29 free fermions in an octomino

· A B ·
· · C ·
D E F G
H · · ·

A to H are unit squares. Spinless fermions fill the lowest 29 levels λₙ of the continuum −∇² in their union, which has hard walls. Bound each level and the total energy. How evenly do they spread?

Bounds are rounded outwards (lower ones down, upper ones up). Gaps and percentages come from the printed bounds.

With area 8, the Li–Yau bound on the sum is 2π×29²/8 ≥ 660.5. Cutting the region into rectangles, and freeing each side that isn't entirely wall, lowers every level. A rectangle's levels are π² times the sum of (half-waves/length)² along x and y:

piece | size | hard on | levels/π²
AB | 2×1 | left, right, top | (1/2)² + (1/2)² = 1/2; 1 + (1/2)² = 5/4; (1/2)² + (3/2)² = 5/2; (3/2)² + (1/2)² = 5/2; 1 + (3/2)² = 13/4; 2² + (1/2)² = 17/4; (3/2)² + (3/2)² = 9/2; too high: 2² + (3/2)² = 25/4
C | 1×1 | left, right | 1 + 0 = 1; 1 + 1 = 2; 2² + 0 = 4; 1 + 2² = 5; 2² + 1 = 5; too high: 2² + 2² = 8
DH | 1×2 | left, bottom, top | (1/2)² + (1/2)² = 1/2; (1/2)² + 1 = 5/4; (1/2)² + (3/2)² = 5/2; (3/2)² + (1/2)² = 5/2; (3/2)² + 1 = 13/4; (1/2)² + 2² = 17/4; (3/2)² + (3/2)² = 9/2; too high: (3/2)² + 2² = 25/4
E | 1×1 | bottom, top | 0 + 1 = 1; 1 + 1 = 2; 0 + 2² = 4; 1 + 2² = 5; 2² + 1 = 5; too high: 2² + 2² = 8
FG | 2×1 | right, bottom | (1/4)² + (1/2)² = 5/16; (3/4)² + (1/2)² = 13/16; (5/4)² + (1/2)² = 29/16; (1/4)² + (3/2)² = 37/16; (3/4)² + (3/2)² = 45/16; (7/4)² + (1/2)² = 53/16; (5/4)² + (3/2)² = 61/16; too high: (7/4)² + (3/2)² = 85/16

Hard partitions raise every level:

piece | size | levels/π²
A, H | 1×1 | 1 + 1 = 2; 1 + 2² = 5; 2² + 1 = 5; too high: 2² + 2² = 8
BC | 1×2 | 1 + (1/2)² = 5/4; 1 + 1 = 2; 1 + (3/2)² = 13/4; 2² + (1/2)² = 17/4; 1 + 2² = 5; 2² + 1 = 5; 2² + (3/2)² = 25/4; too high: 1 + (5/2)² = 29/4
DEFG | 4×1 | (1/4)² + 1 = 17/16; (1/2)² + 1 = 5/4; (3/4)² + 1 = 25/16; 1 + 1 = 2; (5/4)² + 1 = 41/16; (3/2)² + 1 = 13/4; (1/4)² + 2² = 65/16; (7/4)² + 1 = 65/16; (1/2)² + 2² = 17/4; (3/4)² + 2² = 73/16; 1 + 2² = 5; 2² + 1 = 5; (5/4)² + 2² = 89/16; (9/4)² + 1 = 97/16; (3/2)² + 2² = 25/4; (7/4)² + 2² = 113/16; too high: (5/2)² + 1 = 29/4

Crouzeix–Raviart levels μₙ on triangles of diameter at most h give 1/λₙ ≤ 1/μₙ + (0.1893h)² (Liu). This proves λ₃₁ ≥ 64.7, which lets the Lehmann–Goerisch method turn 30 piecewise polynomial Ritz functions into lower bounds. Level by level, there are four lower bounds and two upper ones:

n | ≥ cut | ≥ enclosing 4×4 box | ≥ Liu | ≥ Lehmann | ≤ Ritz | ≤ partitioned
1 | 3.08 | 1.23 | 7.87 | 7.9244 | 7.9245 | 10.49
2 | 4.93 | 3.08 | 9.44 | 9.4973 | 9.4974 | 12.34
3 | 4.93 | 3.08 | 9.78 | 9.8424 | 9.8425 | 12.34
4 | 8.01 | 4.93 | 13.42 | 13.4814 | 13.4815 | 15.43
5 | 9.86 | 6.16 | 14.20 | 14.2468 | 14.2469 | 19.74
6 | 9.86 | 6.16 | 16.16 | 16.2329 | 16.2330 | 19.74
7 | 12.33 | 8.01 | 17.88 | 17.9688 | 17.9689 | 19.74
8 | 12.33 | 8.01 | 19.64 | 19.7392 | 19.7393 | 19.74
9 | 17.88 | 10.48 | 23.62 | 23.7793 | 23.7794 | 25.30
10 | 19.73 | 10.48 | 25.15 | 25.3221 | 25.3223 | 32.08
11 | 19.73 | 11.10 | 29.70 | 29.9222 | 29.9223 | 32.08
12 | 22.82 | 12.33 | 30.63 | 30.8836 | 30.8838 | 40.10
13 | 24.67 | 12.33 | 31.42 | 31.7296 | 31.7298 | 40.10
14 | 24.67 | 15.42 | 33.76 | 34.0765 | 34.0767 | 41.95
15 | 24.67 | 15.42 | 37.98 | 38.3604 | 38.3606 | 41.95
16 | 24.67 | 16.03 | 38.90 | 39.3305 | 39.3309 | 45.04
17 | 27.75 | 16.03 | 40.69 | 41.0724 | 41.0727 | 49.35
18 | 32.07 | 17.88 | 42.78 | 43.2426 | 43.2429 | 49.35
19 | 32.07 | 17.88 | 43.66 | 44.0437 | 44.0440 | 49.35
20 | 32.69 | 19.73 | 44.46 | 44.8703 | 44.8706 | 49.35
21 | 37.62 | 20.97 | 46.33 | 46.7963 | 46.7967 | 49.35
22 | 39.47 | 20.97 | 47.29 | 47.7754 | 47.7758 | 49.35
23 | 39.47 | 22.82 | 48.81 | 49.3477 | 49.3482 | 49.35
24 | 41.94 | 22.82 | 48.81 | 49.3477 | 49.3482 | 49.35
25 | 41.94 | 24.67 | 51.01 | 51.6671 | 51.6677 | 54.90
26 | 44.41 | 24.67 | 53.91 | 54.6537 | 54.6545 | 59.84
27 | 44.41 | 25.29 | 56.33 | 57.1300 | 57.1313 | 61.69
28 | 49.34 | 25.29 | 57.72 | 58.5288 | 58.5308 | 61.69
29 | 49.34 | 27.75 | 59.56 | 60.3406 | 60.3439 | 69.71

Below, bracketing sums the cut and partitioned columns, and the finer Liu row and the last row sum theirs. The other rows are separate runs. Rows with a polynomial degree use Lehmann–Goerisch and Ritz, on meshes that are plain or graded towards the re-entrant corners. Liu's totals are compared with the last upper bound.

method | size | total ≥ | total ≤ | gap/upper | time
bracketing | 5 and 4 pieces | 756 | 1131 | 33% | –
Liu, h = 0.25 | 732 edges | 876.0 | – | 13% | 90 ms
Liu, h = 0.063 | 12144 edges | 1000 | – | 1.1% | 2.0 s
degree 2 | 221 functions | no bound, as Ritz value 30 is 67.09 | 1042 | – | 20 ms
degree 3 | 523 functions | 992 | 1015 | 2.3% | 60 ms
degree 3, graded | 931 functions | 1000 | 1014 | 1.4% | 0.1 s
degree 5, graded | 3831 functions | 1011.153 | 1011.168 | 0.0015% | 0.4 s

A uniform gas would have 3.63 particles per unit area. The trial determinant has these densities, uncertified:

   · 3.23 3.72    ·
   ·    · 3.86    ·
3.68 3.78 4.24 3.31
3.18    ·    ·    ·